Delsarte–Yudin and Cohn–Woo three-point bounds for 66 particles on the sphere S⁶ with the Gaussian core exp(−1.5r²)

N = 66 classical particles lie on the unit sphere in ℝ⁷, and r is the chord between two. The energy E sums exp(−1.5r²) over all 2145 pairs, and E₀ is its minimum.

Bounds are rounded outwards (lower ones down, upper ones up). The percentages that pairs and triples leave or close come from the printed bounds, and shares of the slack are rounded so that they add up.

With t = x·y = 1 − r²/2, a pair has f(t) = exp(3t − 3). The zonal polynomials of S⁶ are P₁ = t, P₂ = (7t² − 1)/6, P₃ = (3t³ − t)/2, P₄ = (33t⁴ − 18t² + 1)/16, P₅ = (143t⁵ − 110t³ + 15t)/48, P₆ = (143t⁶ − 143t⁴ + 33t² − 1)/32, … By the addition theorem, each structure factor S_k = 1 + (1/33) Σ_pairs P_k(t) is a sum of squares. For h = Σ c_k P_k,
E = 2178 c₀ − 33 h(1) + Σ_pairs (f − h) + 33 Σ_(k≥1) c_k S_k,
so E₀ ≥ 2178 c₀ − 33 h(1) if h ≤ f and c₁, c₂, … ≥ 0.

Where should h touch f? The uniform moments are ⟨t^j⟩ = 0, 1/7, 0, 1/21, 0, 5/231, … If S₁ to S_m vanished, a particle's 65 partners would have Σ t^j = 66⟨t^j⟩ − 1 = −1, 59/7, −1, 15/7, −1, 3/7, … up to j = m. Rule m, the Gauss or Radau quadrature for these sums, puts w partners at each root t of a polynomial. As f's derivatives are nonnegative, its Hermite interpolant there is an h ≤ f. Each has c_k ≥ 0, and proves E₀ ≥ 33 Σ w f. The last column is the rule's own 1 + Σ w P_(m+1)(t), which no real configuration can make negative. All entries are calculated from the unrounded t and w.
m | polynomial | t (w) | f(t) | lower bound | S_(m+1)
1 | 65t + 1 | −0.015 (65) | 0.04754 | 101.9 | −9.8
2 | (t + 1)(112t − 13) | −1 (7.66), 0.116 (57.34) | 0.002479, 0.07053 | 134.0 | −9.8
3 | 203t² + 21t − 26 | −0.413 (29.23), 0.310 (35.77) | 0.01441, 0.1261 | 162.77 | −2.0
4 | (t + 1)(117t² − 5t − 13) | −1 (1.34), −0.313 (33.36), 0.355 (30.3) | 0.002479, 0.01949, 0.1446 | 166.154 | −0.80
5 | 93t³ + 63t² − 17t − 7 | −0.788 (3.8), −0.259 (32.81), 0.369 (28.38) | 0.004680, 0.02292, 0.1508 | 166.622 | 2.5
At m = 6, the rule has a root outside (−1, 1). Rule 5 has S₇ = 2.1, S₈ = −0.28, S₉ = 0.59, S₁₀ = 1.4, S₁₁ = 1.1. Imposing S_k ≥ 0 up to k = 20 gives 166.629.

For an explicit h of degree 5, round the nodes to −0.8, −0.8, −0.3, −0.3, 0.4, 0.4 (doubled where h is tangent). Calculated unrounded and shown to 6 decimals, f's divided differences are
order 0: 0.004517, 0.004517, 0.020242, 0.020242, 0.165299, 0.165299
order 1: 0.01355, 0.031451, 0.060726, 0.207224, 0.495897
order 2: 0.035802, 0.05855, 0.209284, 0.412389
order 3: 0.045497, 0.125611, 0.290151
order 4: 0.066762, 0.137116
order 5: 0.058628
h = 0.004517 + 0.01355(t + 0.8) + 0.035802(t + 0.8)² + 0.045497(t + 0.8)²(t + 0.3) + 0.066762(t + 0.8)²(t + 0.3)² + 0.058628(t + 0.8)²(t + 0.3)²(t − 0.4)
= 0.0495 + 0.148034t + 0.226396t² + 0.239862t³ + 0.172293t⁴ + 0.058628t⁵
= 0.090046 + 0.236871 P₁ + 0.274607 P₂ + 0.189974 P₃ + 0.083536 P₄ + 0.019679 P₅.
Here f − h = (t + 0.8)²(t + 0.3)²(t − 0.4)² f⁽⁶⁾(ξ)/720 ≥ 0, h(1) = 0.89471 and E₀ ≥ 166.59.

Could real particles follow rule 5? Call its shells A, B, C. The polynomials ℓ_a = Σ ℓ_ak P_k that are 1 on shell a and 0 on the others are 0.0773 − 0.1807 P₁ + 1.3982 P₂, 0.4458 − 1.2595 P₁ − 2.5776 P₂, 0.477 + 1.4402 P₁ + 1.1793 P₂. Sums of their products would be uniform averages, so a pair in shell c, at t, would carry 66 Σ ℓ_ak ℓ_bk P_k(t)/n_k − ℓ_a(1)δ_bc − ℓ_b(1)δ_ac triangles with the other sides a and b, where n_k = 1, 7, 27 counts harmonics. The table uses the unrounded t and ℓ, and takes each triangle on one of its sides.
ab on c | Gram determinant | count
AA on A | −1.843 | 0.229
AB on A | −0.631 | −0.944
AC on A | 0.08 | 3.519
BB on A | 0.14 | 10.39
BC on A | 0.326 | 23.367
CC on A | −0.109 | 1.498
BB on B | 0.765 | 14.591
BC on B | 0.779 | 16.018
CC on B | 0.59 | 9.656
CC on C | 0.692 | 16.019
The count is negative for AB on A. The count is positive, although a negative determinant forbids the triangle, for AA on A and CC on A.

For three distinct particles x, y, z let u = x·y, v = x·z, p = y·z − uv and q = (1 − u²)(1 − v²). The zonal polynomials of the azimuths about x become Q₀ = 1, Q₁ = p, Q₂ = (6p² − q)/5, Q₃ = (8p³ − 3pq)/5, Q₄ = (80p⁴ − 48p²q + 3q²)/35, Q₅ = (24p⁵ − 20p³q + 3pq²)/7, … Averaged over triples, M_k[i, j] = 64⟨u^i v^j Q_k⟩ + ⟨u^(i+j) (1 − u²)^k⟩ is positive semidefinite, by the same addition theorem, and the Gram determinant requires q ≥ p². A semidefinite program adds this up to total degree D, and interval arithmetic verifies its bound.
D | moments | nearest shells t (w) with w > 0.06, uncertified | lower bound | seconds
10 | 66 | −1 (0.3), −0.89 (1), −0.5 (9.2), −0.2 (26.9), 0.37 (27.6) | 166.683 | 0.4
12 | 101 | …, −0.91 (1), −0.47 (11.2), −0.2 (24.1), 0.32 (11.7), 0.4 (16.7) | 166.724 | 1.1
14 | 146 | −1 (0.6), −0.52 (7), −0.23 (30.3), 0.37 (27.1) | 166.745 | 3.2
16 | 203 | −0.97 (1), −0.36 (26.4), 0.24 (36.6), 0.53 (1.1) | 166.7717 | 7.8
At D = 12, 14 and 16 the partners aren't all resolved into sharp shells. Each t is a group's mean, and the rms spread about the means is 0.02, 0.10 and 0.17.

The best of 1000 numerical descents has, numerically, 19 kinds of site, with t from −1 to 0.512. Its verified energy gives 166.7717 ≤ E₀ ≤ 166.8507. Random positions average 195.16, so the correlation energy (the amount that the upper bound saves) is 28.31. Pairs alone leave 0.78% of the correlation energy. Triples close 24.4% of that at D = 10, 42.9% at D = 12, 52.3% at D = 14 and 64.4% at D = 16, leaving 0.28%.

At D = 12 the gain over pairs (uncertified) falls to 95% without M₀, 44% without M₁, 35% without M₂ and 70% without M₃. It stays above 95% without any one of q ≥ p², M₄ and M₅. These tests don't cover the other constraints. At D = 16, S₁ to S₉ are 0, 0.00036, 0, 0.00090, 0.011, 3.1, 0.65, 1.0, 0.15 in the relaxed optimum (where 0 means under 10⁻⁴) and 0, 4.5×10⁻⁵, 0, 0.0058, 0, 3.4, 0, 1.5, 0 in the trial. On the trial, the certificate's slack comes from penalized triangles (52%), M₄ (23%), M₃ (10%), M₂ (8%) and smaller terms (7%).